A ground-state mean from energy bounds: a compass model in a field on a star with three arms

Each site has a spin ½ with Pauli matrices X, Y, Z, and a string is a product of these. Enclose ⟨O⟩ in any ground state, for
  (a) H = −2X₁X₂ − 2Y₁Y₃ − 2Z₁Z₄ − 2Y₁ − Y₂ − Y₃ − Y₄
    O = Y₁ + Y₂ + Y₃ + Y₄
  (b) H = −3X₁X₂ − 3Y₁Y₃ − 3Z₁Z₄ − X₁ − 2X₂ − 2X₃ − X₄
    O = Y₁Y₃
  (c) H = −X₁X₂ − Y₁Y₃ − Z₁Z₄ − Y₁ − 2Y₂ − 2Y₃ − 2Y₄
    O = Z₁Z₄

Bounds are rounded outwards (lower ones down, upper ones up). Percentages come from the rounded numbers as printed.

(a) For an upper bound, take these blocks side by side (unnormalized, with Z = 1 on ↑):
  −3i|↑↑↑⟩ + 2|↑↑↓⟩ + 4|↑↓↑⟩ + 3i|↑↓↓⟩ + 3|↓↑↑⟩ + 4i|↓↑↓⟩ + 2i|↓↓↑⟩ − 3|↓↓↓⟩ on sites 1, 2 and 4, with ⟨Y₁⟩ = 17/19, ⟨Y₂⟩ = ⟨Y₄⟩ = 18/19, ⟨X₁X₂⟩ = ⟨Z₁Z₄⟩ = 6/19
  |↑⟩ + i|↓⟩ on site 3, with ⟨Y₃⟩ = 1
A term's mean is the product of its parts' means in the blocks. This gives ⟨H⟩ = −2·(6/19) − 2·(17/19) − 2·(6/19) − 2·(17/19) − 18/19 − 1 − 18/19 = −147/19 ≤ −7.7368.

If K = H + λO has ⟨K⟩ ≥ L in every state, then in a ground state λ⟨O⟩ is at least L minus the trial energy.

For λ = 1/2, K = −2X₁X₂ − 2Y₁Y₃ − 2Z₁Z₄ − (3/2)Y₁ − (1/2)Y₂ − (1/2)Y₃ − (1/2)Y₄. On any set of mutually anticommuting strings P, Σ⟨P⟩² ≤ 1, because the operator Σ⟨P⟩P has the mean Σ⟨P⟩² and squares to that same number. These inequalities can be added with weights. The weighted sets
  2 × {X₁X₂, Y₂}
  2 × {Y₃}
  9 × {X₁X₂, Y₁Y₃, Z₁Z₄}
  7 × {X₁X₂, Z₁Z₄, Y₁}
  2 × {Z₁Z₄, Y₄}
add up to 18⟨X₁X₂⟩² + 9⟨Y₁Y₃⟩² + 18⟨Z₁Z₄⟩² + 7⟨Y₁⟩² + 2⟨Y₂⟩² + 2⟨Y₃⟩² + 2⟨Y₄⟩² ≤ 22. By Cauchy–Schwarz, with each squared coupling divided by its coefficient in that sum,
  ⟨K⟩² ≤ 22·(4/18 + 4/9 + 4/18 + (9/4)/7 + (1/4)/2 + (1/4)/2 + (1/4)/2) = 8789/252,
so ⟨O⟩ ≥ (−√(8789/252) + 7.7368)/(1/2) ≥ 3.662.

For λ = −1, K = −2X₁X₂ − 2Y₁Y₃ − 2Z₁Z₄ − 3Y₁ − 2Y₂ − 2Y₃ − 2Y₄. The weighted sets
  2 × {X₁X₂, Y₂}
  2 × {Y₃}
  2 × {X₁X₂, Y₁Y₃, Z₁Z₄}
  3 × {X₁X₂, Z₁Z₄, Y₁}
  2 × {Z₁Z₄, Y₄}
add up to 7⟨X₁X₂⟩² + 2⟨Y₁Y₃⟩² + 7⟨Z₁Z₄⟩² + 3⟨Y₁⟩² + 2⟨Y₂⟩² + 2⟨Y₃⟩² + 2⟨Y₄⟩² ≤ 11. By Cauchy–Schwarz,
  ⟨K⟩² ≤ 11·(4/7 + 4/2 + 4/7 + 9/3 + 4/2 + 4/2 + 4/2) = 935/7,
so ⟨O⟩ ≤ (√(935/7) − 7.7368) ≤ 3.821.

Hence 3.662 ≤ ⟨O⟩ ≤ 3.821, which is 2.0% of [−4, 4]. Numerically (uncertified) ⟨O⟩ ≈ 3.741.

(b) For an upper bound, start from the state with X₁ = X₂ = X₃ = X₄ = 1. With c = cos θ and s = sin θ, U = exp(iθG/2) has U†PU = cP + i·sPG if P anticommutes with G. Apply U in turn for
  G = Z₁Y₄, c₁ = 15/17, s₁ = 8/17
  G = Y₁Z₃, c₂ = 12/13, s₂ = −5/13
Only products of the fixed strings have nonzero means in the starting state, so ⟨X₁X₂⟩ = ⟨X₁⟩ = c₁c₂ = 180/221, ⟨Y₁Y₃⟩ = −s₂ = 5/13, ⟨Z₁Z₄⟩ = s₁c₂ = 96/221, ⟨X₂⟩ = 1, ⟨X₃⟩ = c₂ = 12/13, ⟨X₄⟩ = c₁ = 15/17. This gives ⟨H⟩ = −3·(180/221) − 3·(5/13) − 3·(96/221) − 180/221 − 2 − 2·(12/13) − 15/17 = −2308/221 ≤ −10.4434.

For λ = 1, K = −3X₁X₂ − 2Y₁Y₃ − 3Z₁Z₄ − X₁ − 2X₂ − 2X₃ − X₄. The weighted sets
  5 × {X₂}
  5 × {Y₁Y₃, X₃}
  9 × {X₁X₂, Y₁Y₃, Z₁Z₄}
  3 × {Y₁Y₃, Z₁Z₄, X₁}
  3 × {Z₁Z₄, X₄}
add up to 9⟨X₁X₂⟩² + 17⟨Y₁Y₃⟩² + 15⟨Z₁Z₄⟩² + 3⟨X₁⟩² + 5⟨X₂⟩² + 5⟨X₃⟩² + 3⟨X₄⟩² ≤ 25. By Cauchy–Schwarz,
  ⟨K⟩² ≤ 25·(9/9 + 4/17 + 9/15 + 1/3 + 4/5 + 4/5 + 1/3) = 5230/51,
so ⟨O⟩ ≥ (−√(5230/51) + 10.4434) ≥ 0.316.

For λ = −1, K = −3X₁X₂ − 4Y₁Y₃ − 3Z₁Z₄ − X₁ − 2X₂ − 2X₃ − X₄. The weighted sets
  4 × {X₂}
  5 × {Y₁Y₃, X₃}
  8 × {X₁X₂, Y₁Y₃, Z₁Z₄}
  3 × {Y₁Y₃, Z₁Z₄, X₁}
  2 × {Z₁Z₄, X₄}
add up to 8⟨X₁X₂⟩² + 16⟨Y₁Y₃⟩² + 13⟨Z₁Z₄⟩² + 3⟨X₁⟩² + 4⟨X₂⟩² + 5⟨X₃⟩² + 2⟨X₄⟩² ≤ 22. By Cauchy–Schwarz,
  ⟨K⟩² ≤ 22·(9/8 + 16/16 + 9/13 + 1/3 + 4/4 + 4/5 + 1/2) = 93533/780,
so ⟨O⟩ ≤ (√(93533/780) − 10.4434) ≤ 0.508.

Hence 0.316 ≤ ⟨O⟩ ≤ 0.508, which is 9.6% of [−1, 1]. Numerically ⟨O⟩ ≈ 0.400.

(c) For an upper bound, take these blocks side by side:
  −4i|↑↑↑⟩ + 3|↑↑↓⟩ + 5|↑↓↑⟩ + 4i|↑↓↓⟩ + 4|↓↑↑⟩ + 5i|↓↑↓⟩ + 3i|↓↓↑⟩ − 4|↓↓↓⟩ on sites 1, 2 and 4, with ⟨Y₁⟩ = 31/33, ⟨Y₂⟩ = ⟨Y₄⟩ = 32/33, ⟨X₁X₂⟩ = ⟨Z₁Z₄⟩ = 8/33
  |↑⟩ + i|↓⟩ on site 3, with ⟨Y₃⟩ = 1
This gives ⟨H⟩ = −8/33 − 31/33 − 8/33 − 31/33 − 2·(32/33) − 2 − 2·(32/33) = −272/33 ≤ −8.2424.

For λ = 1/2, K = −X₁X₂ − Y₁Y₃ − (1/2)Z₁Z₄ − Y₁ − 2Y₂ − 2Y₃ − 2Y₄. The weighted sets
  2 × {X₁X₂, Y₂}
  2 × {Y₃}
  1 × {X₁X₂, Y₁Y₃, Z₁Z₄}
  1 × {X₁X₂, Z₁Z₄, Y₁}
  2 × {Z₁Z₄, Y₄}
add up to 4⟨X₁X₂⟩² + ⟨Y₁Y₃⟩² + 4⟨Z₁Z₄⟩² + ⟨Y₁⟩² + 2⟨Y₂⟩² + 2⟨Y₃⟩² + 2⟨Y₄⟩² ≤ 8. By Cauchy–Schwarz,
  ⟨K⟩² ≤ 8·(1/4 + 1 + (1/4)/4 + 1 + 4/2 + 4/2 + 4/2) = 133/2,
so ⟨O⟩ ≥ (−√(133/2) + 8.2424)/(1/2) ≥ 0.175.

For λ = −1/2, K = −X₁X₂ − Y₁Y₃ − (3/2)Z₁Z₄ − Y₁ − 2Y₂ − 2Y₃ − 2Y₄. The weighted sets
  2 × {X₁X₂, Y₂}
  2 × {Y₃}
  1 × {X₁X₂, Y₁Y₃, Z₁Z₄}
  1 × {X₁X₂, Z₁Z₄, Y₁}
  2 × {Z₁Z₄, Y₄}
add up to 4⟨X₁X₂⟩² + ⟨Y₁Y₃⟩² + 4⟨Z₁Z₄⟩² + ⟨Y₁⟩² + 2⟨Y₂⟩² + 2⟨Y₃⟩² + 2⟨Y₄⟩² ≤ 8. By Cauchy–Schwarz,
  ⟨K⟩² ≤ 8·(1/4 + 1 + (9/4)/4 + 1 + 4/2 + 4/2 + 4/2) = 141/2,
so ⟨O⟩ ≤ (√(141/2) − 8.2424)/(1/2) ≤ 0.309.

Hence 0.175 ≤ ⟨O⟩ ≤ 0.309, which is 6.7% of [−1, 1]. Numerically ⟨O⟩ ≈ 0.236.